Casimir bounds for Ni₅Mn₄ as a gyroelongated square pyramid

Sites 1, 2, 3, 4, 9 are Ni²⁺ (s = 1); sites 5, 6, 7, 8 are Mn²⁺ (s = 5/2). H = Σ J Sᵢ·Sⱼ over 20 bonds (model values, cm⁻¹):
J = 4 on 5–6, 5–8, 6–7, 7–8
J = −4 on 1–2, 1–4, 1–9, 2–3, 2–9, 3–4, 3–9, 4–9
J = 2 on 1–5, 1–6, 2–6, 2–7, 3–7, 3–8, 4–5, 4–8
Bound E₀, the lowest of its 314,928 energies, by splitting H into solvable pieces.

Bounds are rounded outwards (lower ones down, upper ones up). Gaps, the slack and its shares come from the printed numbers.

If H is a sum of pieces, E₀ is at least the sum of their lowest eigenvalues. S(A) sums the spins on the sites A, so S(A)² = Σ s(s+1) + 2Σ Sᵢ·Sⱼ. Two such spins of sizes a and b, coupled to c (written a ⊗ b → c), have S(A)·S(B) = [c(c+1) − a(a+1) − b(b+1)]/2. Images are under the 8 symmetries generated by (2 4)(5 6)(7 8) and (1 2 3 4)(5 6 7 8).

Minimizing each bond, E₀ ≥ −8×4×1×1 − 8×2×1×(5/2 + 1) − 4×4×(5/2)×(5/2 + 1) = −228. That would need S₅·S(1,4,6,8) = −2×3.5 − 2×8.75 = −24.5, below its minimum −20.

A star is a site with some of its neighbours. A linear program shares the couplings among stars:
  2 S₅·S(1,4,6,8) ≥ −2×(5/2)×(7 + 1) = −40; likewise S₆·S(1,2,5,7), S₇·S(2,3,6,8) and S₈·S(3,4,5,7)
  −4 S₁·S₂ ≥ −4×1×1 = −4; likewise S₁·S₄, S₂·S₃ and S₃·S₄
  −4 S₁·S₉ ≥ −4×1×1 = −4; likewise S₂·S₉, S₃·S₉ and S₄·S₉
Pairs in several pieces get their full J: 2×2 = 4 on 5–6 (and pairs equivalent by symmetry). So E₀ ≥ −4×40 − 4×4 − 4×4 = −192. No weights do better: ⟨Sᵢ·Sⱼ⟩ = 1 on 1–2, 1–4, 1–9, 2–3, 2–9, 3–4, 3–9, 4–9; −3 on 1–5, 1–6, 2–6, 2–7, 3–7, 3–8, 4–5, 4–8; −7 on 5–6, 5–8, 6–7, 7–8 obeys all such inequalities at this energy. But it makes S(1,5,6)² = 19.5 + 2×(−2×3 − 7) = −6.5, below its minimum 0.

Adding triangles:
  S(1,5,6)² ≥ 0; likewise S(2,6,7)², S(3,7,8)² and S(4,5,8)²
  S₅·S(6,8) ≥ −(5/2)×(5 + 1) = −15; likewise S₆·S(5,7), S₇·S(6,8) and S₈·S(5,7)
  −4 S₁·S₂ ≥ −4×1×1 = −4; likewise S₁·S₄, S₂·S₃ and S₃·S₄
  −4 S₁·S₉ ≥ −4×1×1 = −4; likewise S₂·S₉, S₃·S₉ and S₄·S₉
Pairs in several pieces get their full J: 2 + 2×1 = 4 on 5–6 (and pairs equivalent by symmetry). Subtract the squares' s(s+1) terms, 4×2 + 8×8.75 = 78. So E₀ ≥ −4×15 − 4×4 − 4×4 − 78 = −170. Bicliques such as S(1,3)·S(2,4,9) gain nothing.

S(A)², S(B)² and S(A)·S(B) commute, so mixed pieces are solvable too, bonded or not:
  −0.8 S₉·S(1…8) + 0.1 S(1…8)² is least at 1 ⊗ 4 → 5: −0.8×4 + 0.1×20 = −1.2
  S(1,2,3,4)·S(5,6,7,8) + 1.7 S(5,6,7,8)² is least at 4 ⊗ 1 → 3: (−5) + 1.7×2 = −1.6
  −1.6 S₁·S(2,3,4,7,8,9) + 0.2 S(2,3,4,7,8,9)² is least at 1 ⊗ 4 → 5: −1.6×4 + 0.2×20 = −2.4 [4 images]
  −1.8 S(1,3)·S(2,4) + 0.6 S(1,3)² + 0.6 S(2,4)² is least at 2 ⊗ 2 → 4: −1.8×4 + 0.6×6 + 0.6×6 = 0
  −2.8 S₉·S(1,3) + 0.5 S(1,3)² is least at 1 ⊗ 2 → 3: −2.8×2 + 0.5×6 = −2.6 [2 images]
  −3.6 S₅·S₇ ≥ −3.6×(5/2)×(5/2) = −22.5; likewise S₆·S₈
Pairs in several pieces get their full J: 2×0.4 + 0.2 − 2×1.6 − 1.8 = −4 on 1–2; 1.2 + 1 + 2×0.4 + 0.2 − 2×1.6 = 0 on 1–3; 1 + 2×0.4 + 0.2 = 2 on 1–5; 1 + 0.4 + 0.2 − 1.6 = 0 on 1–7; 3×0.4 − 0.8 − 1.6 − 2.8 = −4 on 1–9; 3.4 + 0.4 + 0.2 = 4 on 5–6; 3.4 + 0.2 − 3.6 = 0 on 5–7; 2×0.4 − 0.8 = 0 on 5–9 (and pairs equivalent by symmetry). Subtract the squares' s(s+1) terms, 8×2 + 8.8×8.75 = 93. So E₀ ≥ −1.2 − 1.6 − 4×2.4 − 2×2.6 − 2×22.5 − 93 = −155.6.

Any state's mean energy bounds E₀ from above. A collinear state with 5, 7 down frustrates 1–6, 2–6, 3–8, 4–8 and gives −4×25 − 4×5 − 8×4 + 4×5 = −132. In a coupled state Sᵢ acts as gᵢS(A) (projection theorem), with g = 1 at first. Joining A to B adds the energy K times the product S(A)·S(B), where K = Σ J gᵢgⱼ over the bonds between them:
  Align S(1,2,3,4,9) to 5: g = 1/5, inner bonds −8×4×1 = −32.
  Align S(5,7) to 5: g = 1/2.
  Align S(6,8) to 5: g = 1/2.
  S(5,7) with S(6,8), 5 ⊗ 5 → 1: product (2 − 30 − 30)/2 = −29, K = 4×4×(1/2)×(1/2) = 4, energy −116; g scales by 1/2 and 1/2.
  S(1,2,3,4,9) with S(5,6,7,8), 5 ⊗ 1 → 4: product (20 − 30 − 2)/2 = −6, K = 8×2×(1/5)×(1/4) = 0.8, energy −4.8.
So E₀ ≤ −32 − 116 − 4.8 = −152.8, with S = 4.

method | certified E₀ | relative gap to −153.18
20 bonds | ≥ −228.00 | 49%
+ 159 stars | ≥ −192.00 | 25%
+ 12 triangles | ≥ −170.00 | 11%
+ 20 bicliques | ≥ −170.00 | 11%
11 pieces as above | ≥ −155.60 | 1.6%
SDP, ⟨O†O⟩ ≥ 0 for O linear in the spins (8 moments, <0.1 s) | ≥ −208.01 | 36%
SDP, O quadratic (113 moments, 0.1 s) | ≥ −153.87 | 0.45%
collinear | ≤ −132.00 | 14%
coupled | ≤ −152.80 | 0.25%
matrix-product state (80 multiplets kept, S = 4, 2 s) | ≤ −153.18 | 0

Uncertified ⟨Sᵢ·Sⱼ⟩, averaged over images, in the matrix-product state (coupled state in brackets): 0.99 (1.00) on 1–2, −0.35 (−0.30) on 1–5, 1.00 (1.00) on 1–9, −7.24 (−7.25) on 5–6. The last split's slack, −153.18 + 155.6 = 2.42, divides among its pieces by how far their means in that state (from unrounded correlations) exceed their minima:
piece | mean | minimum | share with images
−1.6 S₁·S(2,3,4,7,8,9) + 0.2 S(2,3,4,7,8,9)² | −1.933 | −2.4 | 77%
S(1,2,3,4)·S(5,6,7,8) + 1.7 S(5,6,7,8)² | −1.41 | −1.6 | 8%
−3.6 S₅·S₇ | −22.410 | −22.5 | 7%
−0.8 S₉·S(1…8) + 0.1 S(1…8)² | −1.06 | −1.2 | 6%
−2.8 S₉·S(1,3) + 0.5 S(1,3)² | −2.587 | −2.6 | 1%
−1.8 S(1,3)·S(2,4) + 0.6 S(1,3)² + 0.6 S(2,4)² | 0.012 | 0 | <0.5%
Rounding makes the shares total 99%.